Exactly solvable pieces for the spin-1/2 Heisenberg model on the stacked ruby lattice, J = (1, 1, 1)

Spins 1/2 sit on the infinite stacked ruby lattice (identical layers directly above each other). Its 3D cell has six sites (A1 to A6), and A4(0,1,0) is A4 shifted by (0,1,0) cells. Each cell's 18 bonds form three symmetry classes:
class 1, J₁ = 1: A1–A3, A1–A6, A2–A4, A2–A5, A3–A6, A4–A5 (in a layer, making triangles)
class 2, J₂ = 1: A1–A2, A1–A4(0,1,0), A2–A3(−1,0,0), A3–A5(0,1,0), A4–A6(−1,0,0), A5–A6 (in a layer, making hexagons)
class 3, J₃ = 1: A1–A1(0,0,1), A2–A2(0,0,1), A3–A3(0,0,1), A4–A4(0,0,1), A5–A5(0,0,1), A6–A6(0,0,1) (between layers, making chains)
H = Σ J Sᵢ·Sⱼ counts each bond once, with ħ = 1. Bound the ground-state energy per site, e.

Decimal bounds are rounded outwards (lower ones down, upper ones up). Gaps and percentages come from the printed numbers.

Let cₖ be the mean of ⟨S·S⟩ over class k. The classes have 1, 1 and 1 bonds per site, so e = c₁ + c₂ + c₃. An operator inequality on a small piece, averaged over its symmetry copies, constrains c₁, c₂ and c₃ in any state. Minimizing e under such constraints gives a lower bound. A piece's sites are numbered as listed, and a sum of spins shares its letter with its quantum number.

Single bonds allow −3/4 ≤ c₁, c₂, c₃ ≤ 1/4, so e ≥ −9/4, with the optimum c = (−3/4, −3/4, −3/4).

Stars.
(a) On the six-arm star {A1, A2, A3, A6, A1(0,0,1), A1(0,0,−1), A4(0,1,0)}, K = S₂+…+S₇ and T = S₁+K give S₁·K = (1/2)T(T+1) − (1/2)K(K+1) − 3/8, with minimum −2 at (K, T) = (3, 5/2) (next −3/2 at (2, 3/2), then −1 at (1, 1/2)). Its bonds 1–3, 1–4 (class 1), 1–2, 1–7 (class 2) and 1–5, 1–6 (class 3) give 2c₁ + 2c₂ + 2c₃ ≥ −2, which the last optimum's −9/2 violates.
By (a), e = (1/2)(2c₁ + 2c₂ + 2c₃) ≥ −1, now at c = (−1/4, −1/4, −1/2).

Simplices.
(b) On the triangle {A1, A3, A6}, T = S₁+S₂+S₃ gives S₁·S₂ + S₁·S₃ + S₂·S₃ = (1/2)T(T+1) − 9/8, with minimum −3/4 at T = 1/2 (next 3/4 at 3/2). Its three bonds of class 1 give 3c₁ ≥ −3/4, which the last optimum's −3/4 just meets.
They gain nothing, as c = (−1/4, −1/4, −1/2) still satisfies the one inequality kept for these pieces.

Complete multipartite pieces.
(c) On the square {A1, A5, A2, A6} (opposite corners first), K = S₁+S₂, L = S₃+S₄ and T = K+L give K·L = (1/2)T(T+1) − (1/2)L(L+1) − (1/2)K(K+1), with minimum −2 at (K, L, T) = (1, 1, 0) (next −1 at (1, 1, 1)). Its bonds 1–4, 2–3 (class 1) and 1–3, 2–4 (class 2) give 2c₁ + 2c₂ ≥ −2, which the last optimum's −1 satisfies.
They gain nothing, as c = (−1/4, −1/4, −1/2) still satisfies all 3 inequalities kept for these pieces. The others are 2c₂ + 2c₃ ≥ −2, from equal weights on the square {A1, A2(0,0,1), A2, A1(0,0,1)} (opposite corners first); and 2c₁ + 2c₃ ≥ −2, from equal weights on the square {A1, A3(0,0,1), A3, A1(0,0,1)} (opposite corners first).

Pieces with weighted inner bonds.
(d) On the 7-site piece {A1, A2, A1(0,0,1), A1(0,0,−1), A4(0,1,0), A3, A6}, K = S₆+S₇, L = S₂+S₃+S₄+S₅+K and T = S₁+L give 2S₁·L + S₆·S₇ = T(T+1) − L(L+1) + (1/2)K(K+1) − 3/2, with minimum −15/4 at (K, L, T) = (0, 2, 3/2) and (1, 3, 5/2) (next −11/4 at (0, 1, 1/2) and (1, 2, 3/2)). Its bonds 1–6, 1–7, 6–7 (class 1), 1–2, 1–5 (class 2) and 1–3, 1–4 (class 3), counted with their weights, give 5c₁ + 4c₂ + 4c₃ ≥ −15/4, which the last optimum's −17/4 violates.
The new optimum also rests on a piece of an earlier kind.
(e) On the four-arm star {A1, A2, A1(0,0,1), A1(0,0,−1), A4(0,1,0)}, K = S₂+S₃+S₄+S₅ and T = S₁+K give S₁·K = (1/2)T(T+1) − (1/2)K(K+1) − 3/8, with minimum −3/2 at (K, T) = (2, 3/2) (next −1 at (1, 1/2), then 0 at (0, 1/2)). Its bonds 1–2, 1–5 (class 2) and 1–3, 1–4 (class 3) give 2c₂ + 2c₃ ≥ −3/2, which the last optimum's −3/2 just meets.
By (e) and (d), e = (1/10)(2c₂ + 2c₃) + (1/5)(5c₁ + 4c₂ + 4c₃) ≥ −3/20 − 3/4 = −9/10, now at c = (−3/20, −1/4, −1/2).

Trial states give upper bounds.
Point the spins in a plane, with A1 at 0°, A2 at 180°, A3 at 120°, A4 at 300°, A5 at 60°, A6 at 240°, and turn them by 120°, 240° and 180° per cell along the three axes. Then c₁ = (1/4)cos 120°, c₂ = (1/4)cos 180° and c₃ = (1/4)cos 180°, so e ≤ −5/8 = −0.625.
Put A2 and A6 down and A1, A3, A4 and A5 up, reversing with each step along the second or third axis. Then 4 of 6, 6 of 6 and 6 of 6 bonds are antiparallel, so c = (−1/12, −1/4, −1/4) and e ≤ −7/12 < −0.5833.
On each antiparallel bond, with i up and j down, now apply exp(−2iθ SˣᵢSʸⱼ), and write s = sin θ, u = cos θ. These gates commute, and a partner of spin S shortens a site's mean spin by u^(2S). Summing 2S over a site's partners gives m = 5 (A1, A3, A4, A5) and 6 (A2, A6). With g = uᵐ⁻¹, a gated bond's ⟨S·S⟩ is multiplied by gᵢgⱼ + s(gᵢ + gⱼ), and any other's by u^(2S) for each partner that its ends don't share:
  c₁ = (1/12)u⁸ − (1/6)u⁹ − (1/6)su⁴ − (1/6)su⁵
  c₂ = −(1/12)u⁸ − (1/6)u⁹ − (1/3)su⁴ − (1/6)su⁵
  c₃ = −(1/6)u⁸ − (1/12)u¹⁰ − (1/3)su⁴ − (1/6)su⁵
At s = 0.22, c ≈ (−0.1306, −0.3004, −0.3005) and e ≤ −0.7315.

Each row keeps the pieces above it, except in the last column. Gaps run from the exact fractions above to the −0.7315 of the gated state, relative to its magnitude.
pieces added | inequalities kept for these pieces (the strongest for each left side) | e ≥ | gap | e ≥ from these and single bonds
single bonds | 6 | −2.2500 | 208% | −2.2500
stars | 16 | −1.0000 | 37% | −1.0000
simplices | 1 | −1.0000 | 37% | −1.7500
complete multipartite pieces | 3 | −1.0000 | 37% | −1.5000
pieces with weighted inner bonds | 13 | −0.9000 | 23% | −1.0000
The last column also rests on:
  for simplices, e = c₂ + c₃ + (1/3)(3c₁) ≥ −3/4 − 3/4 − 1/4 = −7/4
  for complete multipartite pieces, e = (1/4)(2c₁ + 2c₂) + (1/4)(2c₂ + 2c₃) + (1/4)(2c₁ + 2c₃) ≥ −1/2 − 1/2 − 1/2 = −3/2
  for pieces with weighted inner bonds, e = (1/4)(−c₁) + (1/4)(5c₁ + 4c₂ + 4c₃) ≥ −1/16 − 15/16 = −1
Of the inequalities kept in all rows together, 26 aren't printed above, as no bound in the table needs them.

So −0.9000 ≤ e ≤ −0.7315. The gated state leaves slack 0.2982 in (e) and 0.6934 in (d). Multiplied by 1/10 and 1/5, that is 18% and 82% of the gap of 0.1685. With e ≤ −0.7315, single bonds and the lettered inequalities force −0.250 ≤ c₁ ≤ 0.019.

Varying J₂ alone also uses:
  2c₃ ≥ −1, from equal weights on the two-arm star {A1, A1(0,0,1), A1(0,0,−1)}
  2c₂ + c₃ ≥ −5/4, from equal weights on the three-arm star {A1, A2, A1(0,0,1), A4(0,1,0)}
  5c₁ + 4c₂ ≥ −11/4, from weights 2 (1–2, 1–3, 1–4, 1–5) and 1 (4–5) on the 5-site piece {A1, A2, A4(0,1,0), A3, A6}
  5c₁ + 4c₃ ≥ −11/4, from weights 2 (1–2, 1–3, 1–4, 1–5) and 1 (4–5) on the 5-site piece {A1, A1(0,0,1), A1(0,0,−1), A3, A6}
The bound is then a broken line:
J₂ | optimal c | e ≥
0 to 1 | (−3/20, −1/4, −1/2) | −13/20 − (1/4)J₂
1 to 2 | (−3/20, −1/2, −1/4) | −2/5 − (1/2)J₂